¹¹Be in the p3/2–p1/2 shell model with a contact force

¹¹Be is modelled as two protons and five neutrons outside an inert ⁴He core, in the finite basis of the orbits 0p3/2 and 0p1/2 at ε = 0 and 3 MeV. They interact only through the contact force −C b³ δ(r₁ − r₂), for oscillator orbitals of length b, with C = 100 MeV for pairs of isospin 0 and 80 MeV for isospin 1. Bound the ground-state energy E, the lowest of 21 levels.

Bounds are rounded outwards (lower ones down, upper ones up). Gaps come from the printed numbers.

Diagonal elements of the interaction V, in MeV:
p3/2–p3/2, J = 0…3: −4.23, −3.17, −0.85, −3.17
p3/2–p1/2, J = 1, 2: −5.29, −3.17 (T = 0) and 0, −1.69 (T = 1)
p1/2–p1/2, J = 0, 1: −2.12, −2.65
Between J = 0 pairs in p3/2, p1/2, V ≈ [−4.23, −2.99; −2.99, −2.12].

Average over all determinants of protons (p3/2)², neutrons (p3/2)⁴ (p1/2)¹. Pair counts times means of the unrounded V, isospin 0 then 1, are 5·(−3.175) + 10·(−1.411) for p3/2–p3/2 and 1·(−3.968) + 5·(−1.058) for p3/2–p1/2. With Σε = 3, this centroid gives E ≤ −36.24.

H is the sum over 21 pairs of V + (ε₁ + ε₂)/6, whose lowest eigenvalues, with their (J, T), are at least −7.613 (1, 0), −6.050 (0, 1), −3.175 (3, 0) and −2.675 (2, 0). So E ≥ 21·(−7.613) ≥ −159.88. By Sasaki's bound one pair state holds at most (7 − 1)/2 = 3 pairs, so filling the multiplets gives E ≥ 9·(−7.613) + 9·(−6.050) + 3·(−3.175) ≥ −132.50.

Minimizing ⟨H⟩ over two-body density matrices that obey necessary conditions gives a lower bound. Coupled to good angular momentum, the matrix has 15 entries, with ⟨T²⟩ ≥ 15/4. D, Q and G require ⟨O†O⟩ ≥ 0 for O = aa, a†a† and a†a, and T1 and T2 require ⟨O†O + OO†⟩ ≥ 0 for a†a†a† and a†a†a, in blocks labelled by the rank and isospin of O. Where a row's optimum clearly violates a block not yet imposed, one is named. The last row gives up isospin averaging, to fix exactly Z = 2 valence protons.
conditions | blocks, largest size | E ≥ | gap | violated eigenvalue | time
D | 6, 3 | −136.42 | 1755% | G(1, 0): −3.0 | 20 ms
DQ | 12, 3 | −82.54 | 757% | G(1, 0): −1.3 | 20 ms
DG | 14, 4 | −50.71 | 168% | Q(1, 0): −0.13 | 30 ms
DQG | 20, 4 | −47.11 | 101% | T2(3/2, 1/2): −0.22 | 30 ms
+T1 | 27, 5 | −45.61 | 74% | T2(3/2, 1/2): −0.0072 | 30 ms
+T2 | 36, 17 | −45.59 | 73% | – | 70 ms
+sharp Z | 40, 33 | −42.01 | 6.9% | – | 0.2 s
From above, Hartree–Fock (70 ms) gives −38.70 and diagonalization (21 states, 9 ms) gives −41.64. So −42.01 ≤ E ≤ −41.64 MeV, with the lower bound from the +sharp Z row, whose own certificate isn't printed. Gaps to that upper bound are shares of 5.40 MeV, the trial state's gain below the centroid.

In the trial state, the DQG certificate's squares make up its gap of 5.47 MeV (Q 52%, G 47%, D 1%). Of its 8 G blocks, these matter most. Listed, from unrounded values, are the lowest eigenvalue at the DQ optimum, the MeV lost if the block is dropped, its squares' value in the trial state, and the main transitions in its leading square (where that is well determined).
block | eigenvalue | loss | value | transitions
(1, 0) | −1.29 | 15 | 2.51 | 57% p1/2→p3/2, 21% p3/2→p3/2, 16% p3/2→p1/2
(0, 0) | 1.65 | 0.034 | 0.04 | –
(2, 0) | −0.73 | 0.030 | 0.03 | 71% p1/2→p3/2, 27% p3/2→p1/2

The orbits' occupations (uncertified), and the number of pairs in the fullest J = 0 isotriplet, with I the total spin:
optimum | p3/2 | p1/2 | pairs | ⟨I²⟩
DQ | 5.01 | 1.99 | 7.95 | −33.1
DQG | 5.18 | 1.82 | 1.79 | 0.02
+T1 | 5.37 | 1.63 | 1.95 | 0.01
+T2 | 5.34 | 1.66 | 1.94 | 0.0
Hartree–Fock | 5.62 | 1.38 | 1.74 | 4.8
diagonalization | 5.65 | 1.35 | 2.20 | 0.8
The +T2 optimum is still no state, as an odd number of nucleons has ⟨I²⟩ ≥ 3/4.

Neighbouring nuclei, with the same H, have these two lower bounds and upper bound:
nucleus | DQG | +T2, proton number fixed exactly | E ≤
⁹Be | −36.25 | −32.59 | −30.82
¹⁰Be | −43.61 | −39.25 | −39.12
¹¹Be | −47.11 | −42.01 | −41.64
Removing a neutron from ¹¹Be changes E by 2.39 to 2.89 MeV.